Boundary terms in a cluster bound for the site-dependent Hubbard model on the triangular necklace at n = 1

Spin-½ electrons move on an infinite one-dimensional lattice with sites A, B and C in each cell. Each cell's bonds, with the far end's cell offset in brackets, are of three types:
  α (in triangles): A–B, A–C, with t = 1
  β (in triangles): B–C, with t = 1
  γ (backbone): A–A(1), with t = 0.25
Coordination numbers are 4 for A, and 2 for B and C.

  H = −Σ_bonds t T_ij + Σ_sites U d_i,

with T_ij = Σ_σ (c†_iσ c_jσ + h.c.), n_i = n_i↑ + n_i↓ and d_i = n_i↑ n_i↓. Here U = 4 on A; U = 0 on B and C. There is n = 1 electron per site, and e is the ground-state energy per site.

Take the cluster A0 B0 C0 A1 B1, with sites numbered 1 to 5 in that order. Sites are named by position, so B1 is site B of cell 1. Which equalities between the means of equivalent operators raise its lower bound on e most, starting from equal weights?

Bounds are rounded outwards (lower ones down, upper ones up). Gaps and percentages come from the printed numbers.

Averaging a ground state over the lattice's symmetries keeps its energy and gives equivalent terms equal means. The equivalent sites are B ~ C. So if a cluster operator h has the same total coefficient, for each type of term, as one cell of H − μ Σ n_i, then 3e − 3μ = ⟨h⟩, which is at least the lowest level λ of h over all sectors of particle number and Sᶻ. Each bound has its own best μ, and a cluster's means refer to a mixture of the lowest states of h with the right density. The cluster has the bonds α 12 13 45, β 23, γ 14. Equal weights give
  h = −(2/3)(T_12 + T_13 + T_45) − T_23 − 0.25 T_14 + 2(d_1 + d_4) − μ[0.5(n_1 + n_4) + (2/3)(n_2 + n_3 + n_5)],
and e ≥ −1.19447 at μ ≈ 1.17. The largest sector has 100 states. Some of the means that should agree are (uncertified)
  T_12 0.700, T_13 0.700, T_45 1.324;
  n_2 0.897, n_3 0.897, n_5 1.615.

Upper bounds come from trial states. Uncorrelated sites, filled at random so as to minimize just the on-site terms, have energy 0. A Hartree–Fock state with no appreciable local spins and about equal densities on equivalent sites gives e ≤ −0.90750. A matrix-product state of bond dimension 16 gives e ≤ −0.92838. A gap is the distance from a lower bound to −0.92838, relative to the energy 0.92838 gained over the uncorrelated sites.

If operators F and G are equivalent in the lattice, a multiple of F − G may be added to h, and the best one forces ⟨F⟩ = ⟨G⟩. We write S_i for the spin at i, X_ij = Σ_σ (c†_iσ c_jσ + h.c.) n_i,−σ and Y_ij = Σ_σ (c†_iσ c_jσ + h.c.)(n_i,−σ − n_j,−σ)². For the five types of operator whose means disagree most, among simple ones on up to three orbitals, imposing just the most violated relation gives
  X_54 − X_31, with mean 0.773: e ≥ −1.14922;
  Y_45 − Y_13, with mean 0.740: e ≥ −1.18033;
  n_5 − n_2, with mean 0.718: e ≥ −1.15017;
  T_45 − T_13, with mean 0.624: e ≥ −1.18406;
  n_5 T_14 − n_2 T_14, with mean 0.580: e ≥ −1.16339.
Each step below makes such trials and keeps the best, reoptimizing all coefficients. An arrow is a translation, and ~ another symmetry.
step | F | G | their sites | ⟨F⟩, ⟨G⟩ before | both after | lower bound | its rise as a share of the starting gap
1 | X_54 | X_31 | B1 A1 ~ C0 A0 | 1.087, 0.314 | 0.554 | −1.14922 | 17%
2 | n_4 n_5 | n_1 n_2 | A1 B1 → A0 B0 | 1.580, 0.247 | 0.700 | −1.07348 | 28%
3 | n_2 T_13 | n_3 T_12 | B0 A0 C0 ~ C0 A0 B0 | 1.428, 0.047 | 0.449 | −1.04290 | 11%
4 | n_3 T_15 | n_5 T_34 | C0 A0 B1 ~ B1 C0 A1 | 0.344, −0.376 | −0.137 | −1.03707 | 2.2%
5 | n_5 | n_2 | B1 → B0 | 1.843, 0.850 | 1.137 | −1.02374 | 5.0%
6 | Y_45 | Y_12 | A1 B1 → A0 B0 | 1.232, 0.543 | 0.679 | −0.99706 | 10%
7 | n_2 T_15 | n_5 T_24 | B0 A0 B1 ~ B1 B0 A1 | 0.320, −0.649 | −0.190 | −0.98939 | 2.9%
8 | T_45 | T_13 | A1 B1 ~ A0 C0 | 1.076, 0.793 | 1.052 | −0.97361 | 5.9%
9 | n_4 T_13 | n_1 T_45 | A1 A0 C0 ~ A0 A1 B1 | 0.759, 0.627 | 0.702 | −0.97091 | 1.0%
10 | X_13 | X_45 | A0 C0 ~ A1 B1 | 0.291, 0.169 | 0.276 | −0.96869 | 0.8%
11 | X_23 | X_32 | B0 C0 ~ C0 B0 | 0.579, 0.338 | 0.438 | −0.96369 | 1.9%
12 | d_5 T_13 | d_3 T_45 | B1 A0 C0 ~ C0 A1 B1 | 0.453, 0.303 | 0.374 | −0.96308 | 0.2%
13 | T_15 | T_24 | A0 B1 ~ B0 A1 | 0.001, −0.145 | −0.053 | −0.96182 | 0.5%
14 | n_4 | n_1 | A1 → A0 | 0.690, 0.604 | 0.634 | −0.95385 | 3.0%
15 | S_1·S_2 | S_4·S_5 | A0 B0 → A1 B1 | −0.137, −0.248 | −0.138 | −0.95038 | 1.3%

Steps 1, 2, 3, 4, 6, 7, 9, 10, 11, 12, 13 and 15 bring in operators that h did not contain. Rounded to three decimals, the final certificate, at μ = 0.976, adds to h
  0.077(X_54 − X_31) − 0.014(n_4 n_5 − n_1 n_2) + 0.202(n_2 T_13 − n_3 T_12) + 0.026(n_3 T_15 − n_5 T_34) + 0.657(n_5 − n_2) − 0.048(Y_45 − Y_12) − 0.003(n_2 T_15 − n_5 T_24) + 0.599(T_45 − T_13) + 0.042(n_4 T_13 − n_1 T_45) + 0.316(X_13 − X_45) + 0.127(X_23 − X_32) + 0.026(d_5 T_13 − d_3 T_45) + 0.051(T_15 − T_24) + 0.569(n_4 − n_1) + 0.176(S_1·S_2 − S_4·S_5).
With 0, 1, 2, … electrons the lowest levels are about 0.00, −2.97, −5.73, −5.779, −5.780, −5.779, −5.780, −5.779, −5.51, −4.06, −1.86. The proved minimum gives e ≥ [−5.77978 + 0.976 × 3]/3 ≥ −0.95060. A separate certificate, not shown, has less rounded coefficients, and its own minimum over all particle numbers gives −0.95038.

Optimizing the weights of H's terms imposes 6 relations and gives −0.94699. Whole families, with P_ij = c†_i↑ c†_i↓ c_j↓ c_j↑ + h.c., S_ij = ½ c†_i σ c_j + h.c. (σ being the Pauli matrices) and R_kij = c†_k↑ c†_k↓ (c_i↓ c_j↑ + c_j↓ c_i↑) + h.c., add to that:
family | more relations | lower bound | share of that gap closed
+ T_ij | 2 | −0.93726 | 52%
+ S_k·S_ij | 14 | −0.93730 | 52%
+ n_k T_ij | 14 | −0.93766 | 50%
+ Y_ij | 4 | −0.94175 | 28%
+ X_ij | 12 | −0.94216 | 26%
+ d_k T_ij | 14 | −0.94245 | 24%
+ R_kij | 14 | −0.94426 | 15%
+ n_k S_i·S_j | 14 | −0.94659 | 2.1%
+ the families on up to two orbitals together | 48 | −0.93645 | 57%
+ the families on up to three orbitals together | 136 | −0.93612 | 58%
The single families' largest mismatches at the optimized weights are T_15 0.455 against T_34 −0.185; S_3·S_14 0.014 against S_5·S_14 −0.283; n_2 T_15 0.598 against n_5 T_24 −0.183; Y_15 0.322 against Y_34 −0.121; X_51 0.360 against X_34 −0.136; d_2 T_15 0.207 against d_5 T_24 −0.010; R_514 0.059 against R_214 −0.043; n_5 S_1·S_2 −0.158 against n_2 S_4·S_5 −0.315.
The families d_k S_i·S_j, d_i, n_i n_j, S_i·S_j, P_ij, n_i d_j, d_i d_j and n_k n_i n_j, with 48 relations in all, gain next to nothing alone and have no row. The last row took 5 s from a warm start, and the 15 chosen relations reach 94% of its gain over their starting point.

The gap 0.00774 of the best bound splits among the terms of H by the difference of their uncertified means:
term | coefficient per site | mean in the bound | in the best trial state | part of the gap
d_i on A | 4/3 | 0.03238 | 0.02904 | −0.0045
T_ij on α bonds | −2/3 | 1.13712 | 1.18148 | −0.0296
T_ij on β bonds | −1/3 | 0.58515 | 0.51207 | 0.0244
T_ij on γ bonds | −1/12 | 0.31391 | 0.10525 | 0.0174

Result: −0.93612 ≤ e ≤ −0.92838, a gap of 0.83%. The lower bound comes from adding the families on up to three orbitals together, by a separate certificate that is not shown. The best mean-field energy found, −0.90750, is too high by 0.02088 to 0.02862.